Ranking eight arrangements of BeH₃⁵⁺ at R = 1.25 bohr

Two electrons move in the continuum around fixed charges Z = 4, 1, 1 and 1. In atomic units Ĥ is the sum of h = −∇²/2 − ΣZ/r for each electron and the Coulomb energies among the electrons and among the centres. With R = 1.25, the shapes are:
(a) H(1), Be, H(2) and H(3) lie on a line in that order, with spacing R (C∞v)
(b) Be, H(1), H(2) and H(3) lie on a line in that order, with spacing R (C∞v)
(c) H(1), Be, H(2) and H(3) lie on a line in that order, with spacings R, 2R/3 and R (C∞v)
(d) Be, H(1), H(2) and H(3) lie on a line in that order, with spacings R, 2R/3 and R (C∞v)
(e) H(1), Be, H(2) and H(3) lie on a line in that order, with spacings R, 3R/2 and R (C∞v)
(f) Be, H(1), H(2) and H(3) lie on a line in that order, with spacings R, 3R/2 and R (C∞v)
(g) H(1), Be, H(2) and H(3) lie on a line in that order, with spacings R, 2R and R (C∞v)
(h) Be, H(1), H(2) and H(3) lie on a line in that order, with spacings R, 2R and R (C∞v)
How are their lowest singlets and triplets ordered?

Bounds are rounded outwards (lower ones down, upper ones up). Widths come from the printed bounds.

Each shape's own Coulomb energy, and certified bounds on its lowest one-electron levels, are:

shape | centres' energy | lower bounds on the levels of h
(a) | 1/1.25 + 2·4/1.25 + 1/2.5 + 4/2.5 + 1/3.75 ≈ 9.467 | 1σ −10.008, 2σ −4.433, 3σ −3.927
(b) | 2·1/1.25 + 4/1.25 + 1/2.5 + 4/2.5 + 4/3.75 ≈ 7.867 | 1σ −9.476, 2σ −4.305, 1π −3.347
(c) | 4/0.8333 + 1/1.25 + 4/1.25 + 1/2.0833 + 4/2.0833 + 1/3.3333 ≈ 11.500 | 1σ −10.493, 2σ −4.804, 3σ −4.066
(d) | 1/0.8333 + 1/1.25 + 4/1.25 + 1/2.0833 + 4/2.0833 + 4/3.3333 ≈ 8.800 | 1σ −9.591, 2σ −4.651, 1π −3.463
(e) | 1/1.25 + 4/1.25 + 4/1.875 + 1/3.125 + 4/3.125 + 1/4.375 ≈ 7.962 | 1σ −9.657, 2σ −3.961, 3σ −3.700
(f) | 1/1.25 + 4/1.25 + 1/1.875 + 1/3.125 + 4/3.125 + 4/4.375 ≈ 7.048 | 1σ −9.360, 2σ −4.016, 1π −3.225
(g) | 1/1.25 + 4/1.25 + 4/2.5 + 1/3.75 + 4/3.75 + 1/5 ≈ 7.133 | 1σ −9.471, 2σ −3.790, 3σ −3.381
(h) | 1/1.25 + 4/1.25 + 1/2.5 + 1/3.75 + 4/3.75 + 4/5 ≈ 6.533 | 1σ −9.285, 2σ −3.862, 1π −3.140

The electrons' repulsion is positive, so filling those levels gives a lower bound, called bare. Bazley's bound restores part of the repulsion, by the Cauchy–Schwarz inequality 1/r₁₂ ≥ (Q r₁₂ Q)⁻¹ on a set Q of orbital pairs. Correlated Gaussians give the upper bound. If that lies below Bazley's bound ρ on the next level of the same symmetry (or a later one, if several are treated together), their residual, weighted by the inverse kinetic energy, gives a third lower bound (Temple and Lehmann). The lowest singlet has no node and so is totally symmetric, while for other spins the lower bounds are taken over every symmetry and Gaussians are tried in the likeliest. The leading configurations' weights are uncertified. Energies below include the centres' own, unrounded. Each enclosure's width is divided by the difference between the table's highest and lowest upper bounds, and braces group overlapping enclosures.

singlet | lowest found | bare | Bazley | best enclosure | width
(a) | ¹Σ⁺ (1σ)² 98% | −10.550 | −8.398 | [−8.1958547, −8.1958136] | 0.0016%
(b) | ¹Σ⁺ (1σ)² 98% | −11.086 | −8.966 | [−8.7458098, −8.7457915] | 0.00072%
(c) | ¹Σ⁺ (1σ)² 98% | −9.486 | −7.317 | [−7.13343255, −7.13342589] | 0.00026%
(d) | ¹Σ⁺ (1σ)² 98% | −10.382 | −8.253 | [−8.0452703, −8.0452459] | 0.00096%
(e) | ¹Σ⁺ (1σ)² 98% | −11.353 | −9.187 | [−9.0047001, −9.0046765] | 0.00093%
(f) | ¹Σ⁺ (1σ)² 98% | −11.673 | −9.547 | [−9.3243190, −9.3243038] | 0.00060%
(g) | ¹Σ⁺ (1σ)² 98% | −11.809 | −9.639 | [−9.4619033, −9.4618872] | 0.00063%
(h) | ¹Σ⁺ (1σ)² 98% | −12.037 | −9.903 | [−9.6726246, −9.6726105] | 0.00056%

So (h) < (g) < (f) < (e) < (b) < (a) < (d) < (c), with (h) the lowest of these by at least 0.2107072. Of 28 comparisons with the upper bounds, the bare bounds settle 1, Bazley's 26 and the best 28. Without the centres' energy the order is (c) < (a) < (e) < (d) < (b) < (g) < (f) < (h).

triplet | lowest found | bare | Bazley | best enclosure | width
(a) | ³Σ⁺ 1σ 2σ 96% | −4.975 | −4.136 | [−4.120803, −4.119928] | 0.030%
(b) | ³Σ⁺ 1σ 2σ 95% | −5.915 | −5.180 | [−5.170084, −5.169760] | 0.011%
(c) | ³Σ⁺ 1σ 2σ 97% | −3.797 | −2.850 | [−2.834339, −2.833671] | 0.023%
(d) | ³Σ⁺ 1σ 2σ 97% | −5.442 | −4.722 | [−4.713675, −4.713478] | 0.0067%
(e) | ³Σ⁺ 1σ 2σ 77% | −5.657 | −4.857 | [−4.84997, −4.84749] | 0.084%
(f) | ³Σ⁺ 1σ 2σ 95% | −6.329 | −5.548 | [−5.533545, −5.533142] | 0.014%
(g) | ³Σ⁺ 1σ 2σ 97% | −6.128 | −5.272 | [−5.26090, −5.25853] | 0.080%
(h) | ³Σ⁺ 1σ 2σ 96% | −6.614 | −5.806 | [−5.782249, −5.781895] | 0.012%

So (h) < (f) < (g) < (b) < (e) < (d) < (a) < (c), with (h) the lowest of these by at least 0.248350. Of 28 comparisons with the upper bounds, the bare bounds settle 14, Bazley's 28 and the best 28. Without the centres' energy the order is (c) < (a) < (d) < (b) < (e) < (f) < (g) < (h).